Electron capture from Li²⁺ (n = 3) into Si¹³⁺ (n = 11)

An electron in ℝ³ has H = −½Δ − 14/r_A − 3/r_B in atomic units, with A and B fixed R apart. In ξ = (r_A+r_B)/R and η = (r_B−r_A)/R, the level 13qσ of SiLi¹⁶⁺ has axial angular momentum m = 0, no node in ξ and 12 nodes in η, and 14rσ has one more in η (the names are those of the united atom). How close do their energies E come for 25 ≤ R ≤ 40?

Bounds are rounded outwards (lower ones down, upper ones up). Percentages and the tables' bounds on the gap come from the printed numbers.

A's n = 11 parabolic state with n₁ = 0, n₂ = 10 has E ≈ −98/121 − 3/R − 495/(14R²) − 444.5/R³, and B's n = 3 state with n₂ = 2 has E ≈ −1/2 − 14/R − 42/R² − 112/R³. To order 1/R these uncertified curves meet at 11/(75/242) = 35.5, and with all their terms at 35.2. Their combinations have 10 + 2 = 12 or 13 nodes in η.

With E = −2p²/R², 2r_Ar_B(H−E) is the sum of X = −∂(ξ²−1)∂ + p²(ξ²−1) − 17Rξ on ξ > 1 and Y = −∂(1−η²)∂ + p²(1−η²) − 11Rη on |η| < 1. Both levels use X's lowest eigenvalue α, with Y's 13th or 14th β. Those never coincide, so 13qσ and 14rσ can't cross. As α + β grows with p and vanishes at a level, the level is above a trial energy exactly when α + β > 0 there. On Laguerre and Legendre series, X and Y are diagonal plus a sum of squares. Dropping the squares beyond a cut gives exact floors under α and β, and zeroing the coefficients beyond it gives ceilings.
At R = 34.575 and p = 23.77, 13qσ has α ≤ −553.36 and β ≤ 553.32, so α + β ≤ −0.04, and 14rσ has α ≥ −553.37 and β ≥ 553.40, so α + β ≥ 0.03. In Y, 565.0(1−η²) − 380.3η crests at η = −0.34 with the value 629.0, 75.7 above 13qσ's β ≈ 553.3, so the electron has to tunnel from B to A.

At 34.575, cuts at N Laguerre and L Legendre terms give:
N | L | 13qσ | 14rσ | apart by at least | time
2 | 27 | [−1.56, −0.94] | [−1.31, −0.88] | overlap | 20 ms
3 | 30 | [−1.06, −0.94] | [−0.97, −0.92] | overlap | 20 ms
3 | 33 | [−0.9528, −0.9452] | [−0.9458, −0.9431] | overlap | 20 ms
3 | 36 | [−0.94586, −0.94539] | [−0.94558, −0.94511] | overlap | 20 ms
4 | 39 | [−0.945435, −0.945430] | [−0.945156, −0.945151] | 0.000274 | 20 ms
5 | 42 | [−0.945431, −0.945430] | [−0.945152, −0.945151] | 0.000278 | 20 ms

From 25 to 40 the two trade places. The last column has each one's probability (uncertified) of being on B's side of the crest in Y's potential.
R | 13qσ | 14rσ | gap ≤ | on B
25 | [−1.147, −1.146] | [−1.055, −1.054] | 0.093 | 0.91, 0.17
34.5 | [−0.94640, −0.94639] | [−0.94575, −0.94574] | 0.00066 | 0.95, 0.05
34.55 | [−0.94572, −0.94571] | [−0.94539, −0.94538] | 0.00034 | 0.77, 0.23
34.575 | [−0.9454307, −0.9454306] | [−0.9451516, −0.9451515] | 0.000280 | 0.47, 0.53
34.6 | [−0.94521, −0.94520] | [−0.94486, −0.94485] | 0.00036 | 0.19, 0.81
34.65 | [−0.94485, −0.94484] | [−0.94419, −0.94418] | 0.00067 | 0.04, 0.96
40 | [−0.918, −0.917] | [−0.880, −0.879] | 0.039 | <0.01, >0.99

A table says nothing between its rows, but the product RE falls as R grows, by the virial theorem. So on a stretch [x, y] the gap is at least (y × 14rσ's floor at y − x × 13qσ's ceiling at x)/y. For instance,
on [38.4, 40], (38.4×0.924 − 40×0.88)/40 ≥ 0.00704;
on [37.3, 38.4], (37.3×0.929 − 38.4×0.897)/38.4 ≥ 0.00538;
on [36.49, 37.3], (36.49×0.934 − 37.3×0.91)/37.3 ≥ 0.00371;
on [34.5801, 34.5864], (34.5801×0.94537 − 34.5864×0.94503)/34.5864 ≥ 0.000167;
on [34.5741, 34.5801], (34.5741×0.94543 − 34.5801×0.9451)/34.5801 ≥ 0.000165;
on [34.5681, 34.5741], (34.5681×0.9455 − 34.5741×0.94517)/34.5741 ≥ 0.000165;
on [28, 30.1], (28×1.066 − 30.1×0.983)/30.1 ≥ 0.00862;
on [25, 28], (25×1.146 − 28×1.01)/28 ≥ 0.0132.
40 stretches prove a gap of at least 0.000150, 72 stretches (2.5 s) prove 0.000260, and 128 stretches (3.6 s) prove 0.000275. So the least gap is in [0.000275, 0.000280], which fixes it to 1.8%; its top end is 0.056% of Li²⁺'s n = 3 binding energy.

The slopes of the two series differ by 11/R² + 13.3/R³ − 997/R⁴ = 0.00881 at R = 34.6. With that, Landau–Zener theory (no bound) gives even odds of capture in one passage at the radial speed π(0.000280)²/(2 ln 2 × 0.00881) = 2.0×10⁻⁵.